Proving the ground-state spin of a seven-site cluster with 14 bonds as a hopping varies

The seven sites have one orbital each, and the 14 bonds are 1–2–…–7, 1–4, 1–7, 2–5, 2–6, 2–7, 3–6, 4–6 and 4–7. The Hamiltonian is H = −t Σ hᵢⱼ + U Σ nᵢ↑nᵢ↓, where hᵢⱼ = Σσ (c†ᵢσ cⱼσ + h.c.) hops along a bond. Here t = −1 and U = 4, so energies are in units of |t|.

Let H(λ) be this Hamiltonian with the hopping on 2–6 and 4–6 multiplied by λ. E(S) is the finite model's lowest energy with six electrons and total spin S. Which spin is lowest at each point of 0.6 ≤ λ ≤ 2?

Lower bounds are rounded down, intervals where the spin is proved are rounded inwards, and those that contain a crossing outwards. Percentages come from the printed intervals.

Values on a grid prove nothing in between, but each E is a minimum of functions linear in λ, and so is concave. It therefore lies above the chord through any two lower bounds, between their points, and below the straight line ⟨H(λ)⟩ of any one trial state, whose slope is that state's hopping energy on the scaled bonds per unit λ. The lower bounds below come from verified Cholesky factorizations (the numbers of multiplets are 490 for S = 0 and 588 for S = 1; 1.1 s in all), and the lines from the lowest state at each point, rounded upwards.

λ | E(0) ≥ | line above E(0) | E(1) ≥ | line above E(1) | other spins ≥
0.6 | −5.7907 | −5.6511 − 0.2324λ | −5.7075 | −5.38 − 0.5457λ | −5.1202
0.8 | −5.8566 | −5.5163 − 0.4253λ | −5.8374 | −5.2322 − 0.7563λ | −5.1885
0.86 | −5.8839 | −5.4689 − 0.4823λ | −5.8848 | −5.1763 − 0.8236λ | −5.2158
1 | −5.9607 | −5.3444 − 0.6162λ | −6.0113 | −5.0263 − 0.9848λ | −5.2955
1.2 | −6.1770 | −4.2453 − 1.6097λ | −6.2315 | −4.773 − 1.2153λ | −5.4639
1.35 | −6.4267 | −4.1103 − 1.7157λ | −6.4262 | −4.5651 − 1.3784λ | −5.6375
1.5 | −6.6910 | −3.9801 − 1.8072λ | −6.6443 | −4.3529 − 1.5275λ | −5.8437
2 | −7.6570 | −3.5735 − 2.0417λ | −7.5110 | −3.6862 − 1.9123λ | −6.7278

The lines above E(0) from λ = 1.5 and 2 meet at λ ≈ 1.7339, at a height of −7.1136. The nearest rival chord, under E(1), is at −7.0497 there and clears both ends too, so S = 0 on that whole interval. Between λ = 1.5 and 1.35, the chord under E(1) minus the line −3.9801 − 1.8072λ above E(0) goes from 0.0466 to −0.00638, which gives S = 0 from 1.5 down to 1.369. Between λ = 1.2 and 1.35, the chord under E(0) minus the line −4.773 − 1.2153λ above E(1) goes from 0.05436 to −0.013045, which gives S = 1 from 1.2 up to 1.320. The points were chosen one at a time, each near the middle of a long stretch that was still open. Using every interval's chords and the lines from its two ends, they decide this much:

point added | proved | share of the range left open
0.6 and 2 | S = 0 on (0.6, 0.67) and (1.81, 2) | 81%
1 | S = 0 on (0.6, 0.75) and (1.74, 2); S = 1 on (0.91, 1.07) | 59%
1.5 | S = 0 on (0.6, 0.75) and (1.42, 2); S = 1 on (0.91, 1.1) | 34%
1.2 | S = 0 on (0.6, 0.75) and (1.4, 2); S = 1 on (0.91, 1.3) | 19%
0.8 | S = 0 on (0.6, 0.843) and (1.392, 2); S = 1 on (0.883, 1.309) | 8.8%
1.35 | S = 0 on (0.6, 0.843) and (1.35, 2); S = 1 on (0.883, 1.347) | 3.1%
0.86 | S = 0 on (0.6, 0.8563) and (1.3493, 2); S = 1 on (0.8582, 1.3473) | 0.28%

The singlet and the triplet cross somewhere in 0.8563 ≤ λ ≤ 0.8582. At λ = 0.86 their lines' slopes are −0.4823 and −0.8236, so raising λ favours the triplet. The triplet and the singlet cross somewhere in 1.3473 ≤ λ ≤ 1.3493. At λ = 1.35 their lines' slopes are −1.3784 and −1.7157, so raising λ favours the singlet.